An expectation value from energy bounds for a sech-type well on the line

(a) A particle on the line has H = −d²/dx² + V with V = −4 sech⁶x (ħ²/2m = 1). E₀ is its lowest energy. Enclose ⟨sech²x⟩₀, the average in the eigenstate of energy E₀.
(b) As in (a), with V = −36 sech⁶x.

Bounds are rounded outwards (lower ones down, upper ones up). Gaps and percentages come from the rounded numbers as printed.

(a) The ground state has no node, so work among even states. Put y = sech²x ∈ (0, 1], so that y′ = −2y tanh x, tanh²x = 1 − y and V = −4y³.

If H + λO ≥ e, then E₀ + λ⟨O⟩₀ ≥ e. With an upper bound on E₀, each sign of λ bounds ⟨O⟩₀ from one side. Here O = y. Take ψ = (1 + 5y/4)φ with φ = sech x, so that ψ′/φ = (−1 − 15y/4) tanh x. Averaging over the normalized φ², ⟨yⁿ⁺¹⟩/⟨yⁿ⟩ = 2(n + 1)/(2n + 3), so ⟨y⟩ = 2/3, ⟨y²⟩ = 8/15, ⟨y³⟩ = 16/35, ⟨y⁴⟩ = 128/315 and ⟨y⁵⟩ = 256/693. Then
  norm = ⟨1 + 5y/2 + 25y²/16⟩ = 1 + 5/3 + 5/6 = 7/2
  kinetic = ⟨1 + 13y/2 + 105y²/16 − 225y³/16⟩ = 1 + 13/3 + 7/2 − 45/7 = 101/42
  potential = ⟨−4y³ − 10y⁴ − 25y⁵/4⟩ = −64/35 − 256/63 − 1600/693 = −9472/1155
and E₀ ≤ (101/42 − 9472/1155)/(7/2) = −4463/2695 < −1.6560. That decimal is used below.

For real W(x), integrating ‖ψ′ + Wψ‖² by parts gives H = A†A + U, with A = d/dx + W and U = V + W′ − W². As A†A ≥ 0, H ≥ inf U, and a number lies under U if the difference can be written with no negative term.

With λ = 1/2, V becomes y/2 − 4y³. For W = (22/25 + 13y/10) tanh x,
  W′ = 39y²/10 − 43y/25 and W² = 484/625 + 946y/625 − 299y²/500 − 169y³/100
  U = −484/625 − 3417y/1250 + 2249y²/500 − 231y³/100
  U + 33/25 = (1 − y)[(231/100)(y − 547/1155)² + 127/4620] ≥ 0
so H + (1/2)O ≥ −33/25 = −1.32. Hence ⟨O⟩₀ ≥ (−33/25 + 1.656)/(1/2) = 84/125 = 0.672.

With λ = −1/2, V becomes −y/2 − 4y³. For W = (29/25 + 5y/4) tanh x,
  W′ = 15y²/4 − 67y/50 and W² = 841/625 + 1943y/1250 − 107y²/80 − 25y³/16
  U = −841/625 − 4243y/1250 + 407y²/80 − 39y³/16
  U + 209/100 = (1 − y)[(39/16)(y − 106/195)² + 1177/48750] ≥ 0
so H − (1/2)O ≥ −209/100 = −2.09. Hence ⟨O⟩₀ ≤ (−209/100 + 1.656)/(−1/2) = 217/250 = 0.868.

So 0.672 ≤ ⟨sech²x⟩₀ ≤ 0.868, a gap of 82% of the observable's standard deviation (0.240). Numerically (uncertified) ⟨sech²x⟩₀ ≈ 0.7794. On the same scale the lower bound misses it by 45%, and the upper by 37%.

(b) Put y = sech²x ∈ (0, 1], so that y′ = −2y tanh x, tanh²x = 1 − y and V = −36y³.

The state ψ = (sech x)^a has ⟨yⁿ⁺¹⟩/⟨yⁿ⟩ = 2(a + n)/(2a + 2n + 1), and kinetic energy a²/(2a + 1). So ⟨H⟩ = a²/(2a + 1) − 288a(a + 1)(a + 2)/((2a + 1)(2a + 3)(2a + 5)), which has a minimum near a = 8.49, and a = 17/2 gives E₀ ≤ 289/72 − 6783/220 < −26.817. That decimal is used below.

With λ = 7, V becomes 7y − 36y³. For W = (17y/2) tanh x,
  W′ = 51y²/2 − 17y and W² = 289y²/4 − 289y³/4
  U = −10y − 187y²/4 + 145y³/4
  U + 62/3 = 62/3 − 10y − 187y²/4 + 145y³/4 = (y − 19/20)²(177/8 + 145y/4) + (6709/9600 − 217y/320) ≥ 0
so H + 7O ≥ −62/3 > −20.6667. Hence ⟨O⟩₀ ≥ (−62/3 + 26.817)/7 = 18451/21000 > 0.8786.

With λ = −7, V becomes −7y − 36y³. For W = (243/50 + 117y/25) tanh x,
  W′ = 351y²/25 − 9y/2 and W² = 59049/2500 + 2187y/100 − 14742y²/625 − 13689y³/625
  U = −59049/2500 − 3337y/100 + 23517y²/625 − 8811y³/625
  U + 1673/50 = (1 − y)[(8811/625)(y − 817/979)² + 2191/97900] ≥ 0
so H − 7O ≥ −1673/50 = −33.46. Hence ⟨O⟩₀ ≤ (−1673/50 + 26.817)/(−7) = 949/1000 = 0.949.

So 0.8786 ≤ ⟨sech²x⟩₀ ≤ 0.9490, a gap of 93% of the observable's standard deviation (0.0755). Numerically (uncertified) ⟨sech²x⟩₀ ≈ 0.94393. On the same scale the lower bound misses it by 87%, and the upper by 6.7%.